Lowest level of a polyomino of 16 squares with free and repulsive walls

· · A B · ·
· · C D · ·
· E F G H ·
I J K L M N
O P · · · ·

In the union of these 16 unit squares, a particle has the energy ∫|∇ψ|² + ∮αψ², so that ∂ψ/∂n + αψ = 0 on the boundary. Here α = 2 along the left of IO, the bottom of KLMN and the right of H; and α = 0 (free, or Neumann) on every other wall. Bound the lowest eigenvalue λ, in the continuum. Also bound s = ∫ψ² over the walls with α = 2, for the normalized ground state.

Bounds are rounded outwards (lower ones down, upper ones up). Gaps and the bounds on s come from the printed numbers.

A constant ψ gives λ ≤ (2×7)/16 = 7/8. Along a straight run of squares, the energy per unit probability is at least the lowest level of an interval with the same length and end coefficients.

direction | runs | length | α at the ends | level ≥
along x | AB, CD | 2 | 0, 0 | 0
along x | EFGH | 4 | 0, 2 | 0.1221
along x | IJKLMN | 6 | 0, 2 | 0.0584
along x | OP | 2 | 0, 2 | 0.3997
along y | ACFK, BDGL | 4 | 0, 2 | 0.1221
along y | EJP | 3 | 0, 0 | 0
along y | HM | 2 | 0, 2 | 0.3997
along y | IO | 2 | 0, 0 | 0
along y | N | 1 | 0, 2 | 1.1596

No square's two runs are cheaper than I's, so slicing gives λ ≥ 0.0584.

From above, try a piecewise bilinear ψ with these corner values:

 ·  · 18 18 18  ·  ·
 ·  · 16 16 16  ·  ·
 ·  9 11 12  9  2  ·
 2  6  7  7  5  2  1
 2  4  4  2  2  1  1
 1  3  4  ·  ·  ·  ·

Summed over A to P, ∫|∇ψ|² = (24 + 24 + 124 + 204 + 88 + 124 + 160 + 190 + 64 + 40 + 106 + 106 + 52 + 4 + 30 + 4)/6 = 224 and ∫ψ² = (10416 + 10416 + 6868 + 6420 + 2494 + 3142 + 2530 + 820 + 472 + 1012 + 952 + 628 + 250 + 58 + 240 + 508)/36 = 7871/6. The integral of ψ² is 27 where α = 2. So λ ≤ 1668/7871 ≤ 0.2120.

Hersch's method gives each shared edge its own number p, and adds p∫ψ² over that edge to the energy on one side and −p∫ψ² on the other, which changes nothing in total. Each square then separates into intervals with these Robin coefficients at their ends (α at walls), and λ is at least the lowest square's level. The table gives each interval's two coefficients and its ground state, with rounded constants and coordinates measured within the square, and adds up the exact levels, each rounded down.

square | x ends: ground state | y ends: ground state | level ≥
A | (0, 0.005): cos(0.0707x) | (0.198, 0): cos(0.431(1−y)) | 0.0049 + 0.1855 = 0.1904
B | (−0.005, 0): cosh(0.0708(1−x)) | (0.209, 0): cos(0.442(1−y)) | −0.0051 + 0.1952 = 0.1901
C | (0, 0.037): cos(0.191x) | (0.456, −0.198): cos(0.393y − 0.86) | 0.0365 + 0.1543 = 0.1908
D | (−0.037, 0): cosh(0.194(1−x)) | (0.589, −0.209): cos(0.477y − 0.89) | −0.0375 + 0.2276 = 0.1901
E | (0, −0.261): cosh(0.534x) | (0.57, 0): cos(0.690(1−y)) | −0.2854 + 0.4764 = 0.1910
F | (0.261, 0.095): cos(0.583x − 0.42) | (0.557, −0.456): sinh(0.385y + 0.85) | 0.3395 − 0.1481 = 0.1914
G | (−0.095, 0.784): cos(0.705x + 0.13) | (0.669, −0.589): sinh(0.553y + 1.2) | 0.4965 − 0.3061 = 0.1904
H | (−0.784, 2): sinh(0.502(1−x) + 0.26) | (0.521, 0): cos(0.665(1−y)) | −0.2517 + 0.4418 = 0.1901
I | (2, −0.674): sinh(0.124x + 0.062) | (0.221, 0): cos(0.453(1−y)) | −0.0153 + 0.2056 = 0.1903
J | (0.674, 0.18): cos(0.866x − 0.66) | (0.185, −0.57): cosh(0.748y + 0.25) | 0.7502 − 0.5598 = 0.1904
K | (−0.18, 0.183): sinh(0.173(1−x) + 1.8) | (2, −0.557): sin(0.470y + 0.23) | −0.0300 + 0.2210 = 0.1910
L | (−0.183, 0.488): cos(0.442x + 0.39) | (2, −0.669): sinh(0.0696y + 0.035) | 0.1955 − 0.0049 = 0.1906
M | (−0.488, 0.743): sinh(0.315(1−x) + 0.45) | (2, −0.521): sin(0.539y + 0.26) | −0.0993 + 0.2907 = 0.1914
N | (−0.743, 0): cosh(0.984(1−x)) | (2, 0): cos(1.08(1−y)) | −0.9688 + 1.1596 = 0.1908
O | (2, −0.447): sin(0.656x + 0.32) | (0, −0.221): cosh(0.488y) | 0.4298 − 0.2383 = 0.1915
P | (0.447, 0): cos(0.623(1−x)) | (0, −0.185): cosh(0.444y) | 0.3876 − 0.1970 = 0.1906

Hence λ ≥ 0.1901, set by B, D and H. Subdividing tightens this. Each row below uses the optimal p on its grid for the lower bound, and Rayleigh–Ritz with piecewise biquadratic functions for the upper one. Graded parts grow as 1:3:5:… from both ends.

parts per side | numbers p | functions | lower | upper | gap/upper | time
1 | 21 | 87 | 0.1905 | 0.1989 | 4.2% | 10 ms
2 equal | 106 | 301 | 0.1939 | 0.1978 | 2.0% | 20 ms
4 graded | 468 | 1113 | 0.1960 | 0.1972 | 0.61% | 50 ms
8 graded | 1960 | 4273 | 0.19675 | 0.19704 | 0.15% | 0.3 s
16 graded | 8016 | 16737 | 0.196941 | 0.197014 | 0.037% | 0.7 s

If α = 2 is changed to β, the old ground state shows that the new level is at most 0.197014 + (β − 2)s.

β | lower | upper | hence
1 | 0.16696 | 0.16706 | s ≤ 0.0301
1.8 | 0.19318 | 0.19331 | s ≤ 0.0192
2.2 | 0.20000 | 0.20014 | s ≥ 0.0149
3 | 0.20867 | 0.20883 | s ≥ 0.0116

The best biquadratic trial state has s = 0.0169, with 61.6% along the bottom of KLMN, 21.1% along the right of H and 17.3% along the left of IO.